Counting the levels of BH⁵⁺ under −0.72 at R = 10

An electron in ℝ³ has H = −½Δ − 5/r_A − 1/r_B in atomic units, with A and B fixed 10 apart. How many states, not counting spin, lie below E = −0.72?

Intervals for energies are rounded outwards (lower ends down, upper ends up). The percentage comes from the printed numbers.

The united atom, of charge 6, has n < 5 there, or 1 + 4 + 9 + 16 = 30 states. The classical phase space holds 31.5. None of this is a proof.

With ξ = (r_A+r_B)/10, η = (r_B−r_A)/10 and axial angular momentum ±m, 2r_Ar_B(H + 0.72) splits into
X = −∂(ξ²−1)∂ + m²/(ξ²−1) + 36(ξ²−1) − 60ξ and Y = −∂(1−η²)∂ + m²/(1−η²) + 36(1−η²) − 40η.
Its positive prefactor keeps the number of negative directions, so each pair of eigenvalues with αᵢ + βⱼ < 0 is one level under −0.72, whose united-atom name has l = j+m and n = i+l+1. On Laguerre and Legendre series X and Y are diagonal plus squares. Dropping all squares gives αᵢ ≥ 12(2i+m+1) − m²/4 − 80 and βⱼ ≥ l(l+1) − 40. Keeping the squares among the first N and L coefficients raises these floors, and setting the other coefficients to zero gives ceilings. That brackets the number of levels at each m:
N | L | m=0 | m=1 | m=2 | m=3 | m≥4 | states | time
0 | 0 | 0–36 | 0–27 | 0–19 | 0–12 | 0–10 | 0–172 | 1 ms
2 | 3 | 4–32 | 3–20 | 2–12 | 1–6 | 0–2 | 16–112 | 7 ms
3 | 5 | 7–24 | 5–12 | 3–5 | 1–2 | 0 | 25–62 | 8 ms
4 | 7 | 11–16 | 6–7 | 3 | 1 | 0 | 31–38 | 9 ms
5 | 9 | 11–13 | 6 | 3 | 1 | 0 | 31–33 | 10 ms
6 | 12 | 11 | 6 | 3 | 1 | 0 | 31 | 10 ms

Here are the eigenvalues, each certified to a unit in its last place, and the last β with which each α has a negative sum. All of them grow with m, so the first empty m ends the list.
m = 0: α = −52.9, −34.7, −11.8, 14.8, 44.5, …; β = −25.9, 0.9, 23.9, 41.8, 46.3, 54.5, …. −52.9 pairs up to 46.3 (1sσ to 5gσ); −34.7 pairs up to 23.9 (2sσ to 4dσ); −11.8 pairs up to 0.9 (3sσ, 4pσ); 14.8 pairs up to −25.9 (4sσ).
m = 1: α = −45.2, −24.3, 0.6, 28.9, …; β = −11.6, 13.5, 34.3, 48.3, …. −45.2 pairs up to 34.3 (2pπ to 4fπ); −24.3 pairs up to 13.5 (3pπ, 4dπ); 0.6 pairs up to −11.6 (4pπ).
m = 2: α = −37.1, −13.8, 12.9, …; β = 2.9, 26.2, 44.7, …. −37.1 pairs up to 26.2 (3dδ, 4fδ); −13.8 pairs up to 2.9 (4dδ).
m = 3: α = −28.6, −3.4, …; β = 17.6, 39.1, …. −28.6 pairs up to 17.6 (4fφ).
m = 4: α = −20.0, …; β = 32.7, …. No sum is negative.
That makes exactly 11 + 2×(6 + 3 + 1) = 31 states.

Compared with the united atom, 5gσ has sunk below −0.72. As 31 > 30, merging the nuclei, which does bound the ground state from below, fails for excited ones. The last level in is 4sσ, in [−0.855, −0.854], and the first out is 6hσ, in [−0.684, −0.683]. Phase space was 1.6% too high.

At R = 5, X's last terms become 9(ξ²−1) − 30ξ, and Y's 9(1−η²) − 20η.
m = 0: α = −30.5, −22.8, −11.2, 3.6, 20.9, …; β = −12.0, 2.7, 14.1, 20.8, 26.9, 36.1, …. −30.5 pairs up to 26.9 (1sσ to 5gσ); −22.8 pairs up to 20.8 (2sσ to 5fσ); −11.2 pairs up to 2.7 (3sσ, 4pσ); 3.6 pairs up to −12.0 (4sσ).
m = 1: α = −28.7, −18.1, −4.7, 11.5, …; β = −3.8, 9.5, 19.3, 26.9, 36.1, …. −28.7 pairs up to 26.9 (2pπ to 5gπ); −18.1 pairs up to 9.5 (3pπ, 4dπ); −4.7 pairs up to −3.8 (4pπ).
m = 2: α = −26.1, −13.5, 1.6, …; β = 4.8, 16.9, 26.5, …. −26.1 pairs up to 16.9 (3dδ, 4fδ); −13.5 pairs up to 4.8 (4dδ).
m = 3: α = −23.2, −8.8, …; β = 14.0, 25.5, …. −23.2 pairs up to 14.0 (4fφ).
m = 4: α = −20.0, …; β = 24.1, …. No sum is negative.
That makes exactly 12 + 2×(7 + 3 + 1) = 34 states. From R = 10, the list gains 5gπ and 5fσ.

At R = 20, X's last terms become 144(ξ²−1) − 120ξ, and Y's 144(1−η²) − 80η.
m = 0: α = −100.4, −58.4, −11.9, 38.4, 92.3, …; β = −53.8, −3.0, 43.8, 86.2, 99.1, 123.0, …. −100.4 pairs up to 99.1 (1sσ to 5gσ); −58.4 pairs up to 43.8 (2sσ to 4dσ); −11.9 pairs up to −3.0 (3sσ, 4pσ); 38.4 pairs up to −53.8 (4sσ).
m = 1: α = −80.5, −36.2, 12.3, 64.5, …; β = −27.5, 21.4, 66.1, 106.0, …. −80.5 pairs up to 66.1 (2pπ to 4fπ); −36.2 pairs up to 21.4 (3pπ, 4dπ); 12.3 pairs up to −27.5 (4pπ).
m = 2: α = −60.5, −14.0, 36.5, …; β = −1.0, 45.9, 88.4, …. −60.5 pairs up to 45.9 (3dδ, 4fδ); −14.0 pairs up to −1.0 (4dδ).
m = 3: α = −40.3, 8.3, …; β = 25.5, 70.4, …. −40.3 pairs up to 25.5 (4fφ).
m = 4: α = −20.0, …; β = 52.1, …. No sum is negative.
That makes exactly 11 + 2×(6 + 3 + 1) = 31 states.